Bounds without integrals for a particle on the 3-sphere

(a) A particle on the unit 3-sphere has H = −∇² + V with V = cos θ + 2 cos²θ (ħ²/2m = 1), where θ is the angle from a pole. E₀ is its lowest energy. Enclose E₀ between the extremes of local energies.
(b) As in (a), with V = 2 cos θ + 2 cos²θ.
(c) As in (a), with V = 16 cos θ + 2 cos²θ.

Bounds are rounded outwards (lower ones down, upper ones up). Gaps and percentages come from the rounded numbers as printed.

(a) The ground state has no node, so work among functions of θ alone. Here ∇²ψ = ψ″ + 2ψ′ cot θ, with weight sin²θ. With c = cos θ ∈ [−1, 1], V = 2c² + c.

The positive function φ = exp(−∫W dθ) has the local energy U = Hφ/φ = V + div W − W², where div W = W′ + 2W cot θ. Barta's inequality gives E₀ ≥ inf U. If φ has finite energy, its energy is an average of U, so E₀ ≤ sup U too.

With W = (bc + a) sin θ, U = b²c⁴ + 2abc³ + (a² − b² + 4b + 2)c² + (−2ab + 3a + 1)c − a² − b, and inf U is largest near a = −0.264 and b = −0.462. For W = (−7c/15 − 4/15) sin θ,
  div W = −28c²/15 − 4c/5 + 7/15 and W² = −49c⁴/225 − 56c³/225 + 11c²/75 + 56c/225 + 16/225
  U = 49c⁴/225 + 56c³/225 − c²/75 − 11c/225 + 89/225
  U − 193/500 = (49/225)(c² + 4c/7 − 1/5)² + (1/375)(c + 1/6)² + 13/16875 ≥ 0
so E₀ ≥ 193/500 = 0.386.

The same form can make sup U small instead. For W = (−27c/50 − 8/25) sin θ,
  div W = −54c²/25 − 24c/25 + 27/50 and W² = −729c⁴/2500 − 216c³/625 + 473c²/2500 + 216c/625 + 64/625
  U = 729c⁴/2500 + 216c³/625 − 873c²/2500 − 191c/625 + 547/1250
  1/2 − U = (c + 1/3)²[(1 − c)(729c/2500 + 1107/2500) + 99/2500] + (c/1250 + 11/1250) ≥ 0
so E₀ ≤ 1/2 = 0.5. Here φ is smooth and bounded.

So 0.386 ≤ E₀ ≤ 0.500, a gap of 21% of the zero-point energy (0.533). Numerically (uncertified) E₀ ≈ 0.4081. On the same scale the lower bound misses it by 4.1%, and the upper by 17%.

(b) With c = cos θ ∈ [−1, 1], V = 2c² + 2c.

With W = (bc + a) sin θ, U = b²c⁴ + 2abc³ + (a² − b² + 4b + 2)c² + (−2ab + 3a + 2)c − a² − b, and inf U is largest near a = −0.512 and b = −0.450. For W = (−7c/16 − 1/2) sin θ,
  div W = −7c²/4 − 3c/2 + 7/16 and W² = −49c⁴/256 − 7c³/16 − 15c²/256 + 7c/16 + 1/4
  U = 49c⁴/256 + 7c³/16 + 79c²/256 + c/16 + 3/16
  U − 9/50 = (49/256)(c² + 8c/7 + 3/20)² + (3/2560)(c − 4/3)² + 341/307200 ≥ 0
so E₀ ≥ 9/50 = 0.18.

The same form can make sup U small instead. For W = (−5c/8 − 5/8) sin θ,
  div W = −5c²/2 − 15c/8 + 5/8 and W² = −25c⁴/64 − 25c³/32 + 25c/32 + 25/64
  U = 25c⁴/64 + 25c³/32 − c²/2 − 21c/32 + 15/64
  19/50 − U = (c + 2/5)²[(1 − c)(25c/64 + 55/64) + 1/20] + (9/320)(c + 1/15)² ≥ 0
so E₀ ≤ 19/50 = 0.38. Here φ is smooth and bounded.

So 0.180 ≤ E₀ ≤ 0.380, a gap of 28% of the zero-point energy (0.727). Numerically (uncertified) E₀ ≈ 0.2269. On the same scale the lower bound misses it by 6.5%, and the upper by 21%.

(c) With c = cos θ ∈ [−1, 1], V = 2c² + 16c.

With W = (bc + a) sin θ, U = b²c⁴ + 2abc³ + (a² − b² + 4b + 2)c² + (−2ab + 3a + 16)c − a² − b, and inf U is largest near a = −2.75 and b = −0.669. For W = (−17c/25 − 69/25) sin θ,
  div W = −68c²/25 − 207c/25 + 17/25 and W² = −289c⁴/625 − 2346c³/625 − 4472c²/625 + 2346c/625 + 4761/625
  U = 289c⁴/625 + 2346c³/625 + 4022c²/625 + 2479c/625 − 4336/625
  U + 194/25 = (c + 1)[(c + 1/2)²(289c/625 + 1143/625) + (c + 3/5)² + (13/2500 − c/2500)] ≥ 0
so E₀ ≥ −194/25 = −7.76.

The same form can make sup U small instead. For W = (−7c/2 − 11/2) sin θ,
  div W = −14c² − 33c/2 + 7/2 and W² = −49c⁴/4 − 77c³/2 − 18c² + 77c/2 + 121/4
  U = 49c⁴/4 + 77c³/2 + 6c² − 39c − 107/4
  −3179/500 − U = −49c⁴/4 − 77c³/2 − 6c² + 39c + 2549/125 = (c + 4/5)²[(1 − c)(49c/4 + 623/20) + 16/25] + (29/100)(c + 2/5)² ≥ 0
so E₀ ≤ −3179/500 < −6.35. Here φ is smooth and bounded.

So −7.76 ≤ E₀ ≤ −6.35, a gap of 22% of the zero-point energy (6.30). Numerically (uncertified) E₀ ≈ −7.704. On the same scale the lower bound misses it by 0.89%, and the upper by 21%.